Borromean windows of AABB and its parts, in Morse wells

Particles move in the three-dimensional continuum at zero total momentum, with H = Σkᵢpᵢ² + gΣxᵢⱼ v(rᵢⱼ), p = −i∇ and v(r) = exp(−2r) − exp(−r). Here k = ħ²/2m is 1 for A and 1/3 for B, and x is 1.5 for AA, 1 for AB and 0 for BB. Like particles are bosons. For AAB, ABB and AABB, numbered as written, bound the critical g above which H has negative spectrum. Which can be bound while none of their parts is?

Bounds are rounded outwards (lower ones down, upper ones up), which can only narrow a proved window. The table's ratios come from the printed bounds, and are also rounded outwards.

Counting nodes at zero energy shows that p² + gv first binds at g₀ ∈ [1.8283, 1.8284]. So a pair binds at g₀(kᵢ + kⱼ)/x, which is in [2.437, 2.438] for AA and [2.437, 2.438] for AB.
If the kinetic energy T is at least Σaᵢⱼpᵢⱼ², with each pᵢⱼ conjugate to rᵢⱼ, then H ≥ 0 for g ≤ g₀ min(a/x). The naive shares (kᵢ + kⱼ)/(number of bodies − 1) drop each pair's overall motion, and Hall and Post's (kᵢ + kⱼ)(mᵢ + mⱼ)/Σm do not. Better still, take a simplex with squared edges Dᵢⱼ, put (Dⱼₗ − Dᵢₗ)/2Dᵢⱼ of each spectator's pₗ into pᵢⱼ, match T whenever pᵢ = −pⱼ and the rest vanish, and tune D until a is nearly proportional to x. Shares and their equations are exact rationals, used unrounded, and decimals of a/x are rounded down. In the other direction, a trial state has negative energy above g = ⟨T⟩/⟨−Σxv⟩.

AAB. For AA and AB, the naive a/x = (2/3, 2/3) gives 1.218, and Hall and Post's (8/15, 16/15) gives only 0.975. Edges D₁₂ = 36 and D₁₃ = 29 give p₁₂ = (p₁ − p₂)/2 and p₁₃ = (p₁ − p₃)/2 − (7/58)p₂. Matching needs
a₁₂ + (648/841) a₁₃ = 2
(1/4) a₁₂ + (962/841) a₁₃ = 4/3
so T = (53/40) p₁₂² + (841/960) (p₁₃² + p₂₃²). Now a/x ≥ (0.8833, 0.8760), and nothing binds up to 1.601. A Gaussian with ⟨r²⟩ ≈ (22.0, 18.0) has ⟨T⟩ ≤ 0.3542 and ⟨Σxv⟩ ≤ −0.1482, so its energy is negative from g = 2.391.

ABB. For AB, the naive a/x = 2/3 gives 1.218, and Hall and Post's 16/21 gives 1.392. Edges D₁₂ = 21 and D₂₃ = 23 give p₁₂ = (p₁ − p₂)/2 + (1/21)p₃ and p₂₃ = (p₂ − p₃)/2. Matching needs
1.2046 a₁₂ + (1/4) a₂₃ ≈ 1.333
0.5998 a₁₂ + a₂₃ ≈ 0.6667
so T ≈ 1.106 (p₁₂² + p₁₃²) + 0.003225 p₂₃². Now a/x ≥ 1.106, and nothing binds up to 2.022. A Gaussian with ⟨r²⟩ ≈ (19.4, 21.3) has ⟨T⟩ ≤ 0.2566 and ⟨Σxv⟩ ≤ −0.08534, so its energy is negative from g = 3.007.

AABB. For AA and AB, the naive a/x = (4/9, 4/9) gives 0.812, and Hall and Post's (1/3, 2/3) gives only 0.609. Edges D₁₂ = 72, D₁₃ = 64 and D₃₄ = 61 give p₁₂ = (p₁ − p₂)/2, p₁₃ = (p₁ − p₃)/2 − (1/16)p₂ − (3/128)p₄ and p₃₄ = (p₃ − p₄)/2. Matching needs
a₁₂ + (81/64) a₁₃ = 2
(1/4) a₁₂ + 1.4669 a₁₃ + (1/4) a₃₄ ≈ 1.333
0.9084 a₁₃ + a₃₄ ≈ 0.6667
so T ≈ 1.086 p₁₂² + 0.7220 (p₁₃² + p₁₄² + p₂₃² + p₂₄²) + 0.01080 p₃₄². Now a/x ≥ (0.7241, 0.7219), and nothing binds up to 1.319. A Gaussian with ⟨r²⟩ ≈ (21.0, 18.9, 18.2) has ⟨T⟩ ≤ 0.4609 and ⟨Σxv⟩ ≤ −0.2343, so its energy is negative from g = 1.968.

Sums of correlated Gaussians (their number and time in brackets) give upper bounds. The last column is the critical g relative to the g at which one of the cluster's pairs first binds, so it is at most 1.
cluster | critical g ≥ | ≤, small basis | ≤, large basis | ratio
AAB | 1.601 | 1.935 (8, 0.2 s) | 1.924 (32, 2.0 s) | [0.656, 0.790]
ABB | 2.022 | 2.310 (8, 0.2 s) | 2.299 (32, 1.7 s) | [0.829, 0.944]
AABB | 1.319 | 1.672 (10, 0.8 s) | 1.668 (48, 18 s) | [0.541, 0.685]
AAB is bound with no bound part for 1.924 < g ≤ 2.437. ABB is bound with no bound part for 2.299 < g ≤ 2.437. AABB has negative spectrum before any pair does, but AAB is only excluded up to 1.601, so which of them binds first is undecided.